A two-dimensional exciton near a dielectric interface

At the distance d = 1 begins a medium with 9 times the permittivity, so v = 1/r − 0.8/√(r² + 4). In excitonic units the relative motion in the continuum plane has H = −½∇² + V, with V = −v. Enclose E, the second level with angular momentum m = 1.

Bounds are rounded outwards (lower ones down, upper ones up), and coefficients so as to raise the parabola. Gaps and percentages come from the printed numbers.

On radial functions, with measure r dr, H = −½(d²/dr² + (1/r)d/dr) + 0.5/r² + V. Near 0, v ≈ 1/r − 0.4, and far out v ≈ 0.2/r + 1.6/r³. Since V ≥ −1/r, the Coulomb level with one node, n = 5/2, gives E ≥ −1²/(2·2.5²) = −2/25. V is concave in r², so it lies below the parabola −0.003711 + 0.0000001889r² that touches at r = 81. Its frequency is ω = √0.0000003778, so E ≤ −0.003711 + 4ω ≤ −0.001252.

Some values, each from the unrounded v:
r | r·v | V | parabola
0.9 | 0.672 | −0.746 | −0.00371
3 | 0.334 | −0.111 | −0.00371
8 | 0.224 | −0.0280 | −0.00370
20 | 0.204 | −0.0102 | −0.00364
30 | 0.202 | −0.00673 | −0.00354
50 | 0.201 | −0.00401 | −0.00324
80 | 0.200 | −0.00250 | −0.00250
200 | 0.200 | −0.00100 | 0.00385

Temple's E ≥ ⟨H⟩ − variance/(ρ − ⟨H⟩) needs a floor ρ under all but two levels of m = 1. Counting nodes in a staircase below V gives ρ = −0.00217.

Lehmann's and Ritz's bounds from r (1 + (α − 2/3)r)exp(−αr), with a geometric sequence of α chosen afresh in each row. The moments (uncertified) are Ritz's, and the variance is that of the mixture with the highest Temple bound. Gaps are relative to the binding at the best upper bound.
functions | first α | ratio | ⟨r⟩ | ⟨v⟩ | variance | lower | upper | gap/binding | seconds, given the α
2 | 0.055 | 2 | 66.2 | 0.00369 | 1.8e-6 | −0.0051 | −0.0025 | 0.56 | 0.008
3 | 0.055 | 1.5 | 50.6 | 0.00508 | 1.2e-6 | −0.0049 | −0.0028 | 0.46 | 0.009
4 | 0.06 | 2 | 37.2 | 0.0101 | 1.9e-6 | −0.0052 | −0.0038 | 0.30 | 0.01
6 | 0.05 | 2 | 31.2 | 0.0123 | 1.4e-6 | −0.00489 | −0.00459 | 0.065 | 0.01
9 | 0.06 | 1.5 | 31.2 | 0.0122 | 5.3e-9 | −0.0046169 | −0.0046152 | 3.7e-4 | 0.02
13 | 0.1 | 1.3 | 31.2 | 0.0122 | 1.4e-11 | −0.0046153489 | −0.0046153446 | 9.3e-7 | 0.02

So −0.0046153489 ≤ E ≤ −0.0046153446. Half of the variance comes from r < 21 with two functions, and from r < 4.5 with 13. Relative to the binding energy, the earlier lower bound falls short of the best upper one by 1630% (Coulomb).

Varying d:
d | parabola | lower | upper
0.35 | −0.001249 | −0.0033305 | −0.0033292
0.7 | −0.00125 | −0.0038163 | −0.0038161
1 | −0.001252 | −0.0046154 | −0.0046153
1.4 | −0.001254 | −0.0057665 | −0.0057664
2.8 | −0.001274 | −0.0102701 | −0.0102696